Sums of squares for the gap of a qubit chain with a matrix-product ground state

On an infinite chain with the states |0⟩, |1⟩, Ω has amplitudes ⋯A(s₁)A(s₂)⋯, where
A(0) = [[1,−3], [−2,0]]
A(1) = [[2,−1], [0,3]]
In H = Σhᵢ, each h projects 3 adjacent sites on the kernel of their density matrix in Ω. Bound the bulk gap Δ.

All bounds are rounded outwards (lower ones down, upper ones up).

The entries of A(s₁)A(s₂)A(s₃) give the 3-site states that occur in Ω:
(1,1): 13|000⟩ + 14|001⟩ + 22|010⟩ + 4|011⟩ + 16|100⟩ + 8|101⟩ + 14|110⟩ + 8|111⟩
(1,2): −21|000⟩ − 16|001⟩ − 6|010⟩ − 32|011⟩ − 12|100⟩ − 22|101⟩ − 12|110⟩ − 19|111⟩
(2,1): −14|000⟩ − 4|001⟩ − 8|010⟩ − 8|011⟩ − 6|100⟩ − 12|101⟩ − 18|110⟩
(2,2): 6|000⟩ + 20|001⟩ + 12|010⟩ + 10|011⟩ + 18|100⟩ + 6|101⟩ + 27|111⟩
They span 4 of 8 dimensions. Products of length 2 span all 2×2 matrices and 3 sites have exactly 4 zero-energy states. So on any longer stretch those differ only by their end indices, and Ω is the infinite chain's only one. The range of h is the orthogonal complement, spanned by these vectors:
5|001⟩ − |011⟩ − 5|100⟩ + |110⟩
4|000⟩ + 4|001⟩ − 7|010⟩ − 2|011⟩ + 9|100⟩ − 3|110⟩ − 6|111⟩
14|000⟩ − 4|001⟩ + |010⟩ − 10|011⟩ − 4|100⟩ + 8|101⟩ − 10|110⟩ + 4|111⟩
6|000⟩ + 6|011⟩ − 5|100⟩ − 19|101⟩ + 7|110⟩ + 4|111⟩

The transfer map E(X) = ΣA(s)XA(s)ᵀ is [[5,−5,−5,10], [−2,6,6,−3], [−2,6,6,−3], [4,0,0,9]] on X₁₁,X₁₂,X₂₁,X₂₂. From x²(x − 9)(x − 17) = 0 its top eigenvalue is λ = 17, with left eigenvector L = [[1,−1], [−1,2]] and right R = [[10,−7], [−7,5]]. The next in modulus is 9, so the correlation length is 1.57.

One site has density matrix [[301,288], [288,277]]/578. A single mode Σₓe^(ikx)(Oₓ − ⟨O⟩)Ω is orthogonal to Ω, so Δ is at most its energy f/S, where f and S are the Fourier sums over all x of ⟨O₀†HOₓ⟩ and of the connected Cₓ = ⟨O₀†Oₓ⟩. Cₓ and S come from unrounded values. Leaving out each O that repeats a bound:
O | ⟨O⟩ | C₀, C₁, C₂ | f | k | S | Δ ≤
|0⟩⟨0| | 301/578 | 0.250, 0.00735, 0.000242 | 0.412 + 0.00930 cos k − 0.00462 cos 2k | 0 | 0.265 | 1.58
|0⟩⟨1| | 144/289 | 0.231, −0.00647, 36/83521 | 0.369 − 0.0412 cos k + 0.00519 cos 2k | 0 | 0.220 | 1.52
|1⟩⟨0| | 144/289 | 0.272, −0.00647, 36/83521 | 0.464 − 0.0152 cos k + 0.00522 cos 2k | 2π/3 | 0.279 | 1.69
Optimizing a plane wave of one tensor B that replaces the A's on 1, 2, 3, 4, 5, 6 sites (4, 8, 16, 32, 64, 128 parameters, 0.1 s) gives Δ ≤ 0.150, 0.142, 0.136, 0.131, 0.127, 0.124 at k = 0.

Lower bounds. Let εₘ be the least nonzero level of m consecutive terms with open ends. Terms more than 2 apart commute, so their products are ≥ 0, and ‖h‖ ≤ 1. Squaring the block and adding its translates, as Knabe did, then gives Δ ≥ (mεₘ − 2²)/(m − 2), which no length below makes positive. More flexibly, a semidefinite program makes Σᵢⱼhᵢhⱼ/(m − |i − j|) − γΣhᵢ/m + Y⊗1 − 1⊗Y ≥ 0 on the block, where Y acts on the excited states of m − 1 terms, within each class of strings that they connect. Over all translates Y cancels and only distant products are missing, so H² ≥ γH and Δ ≥ γ.
m | largest matrix | εₘ ≥ | unknowns in Y | γ | seconds
3 | 32 | 0.1526 | 78 | fails (≈ −0.054) | 0.03
4 | 64 | 0.0761 | 406 | fails (≈ −0.029) | 0.1
5 | 128 | 0.0413 | 1830 | fails (≈ −0.015) | 2
6 | 256 | 0.0241 | 7750 | fails (≈ −0.0060) | 75
7 | 512 | 0.0151 | – | not run | 0.2

So Δ ≤ 0.124, and none of these lower bounds is positive. A ring of 14 sites has gap 0.00719 (uncertified).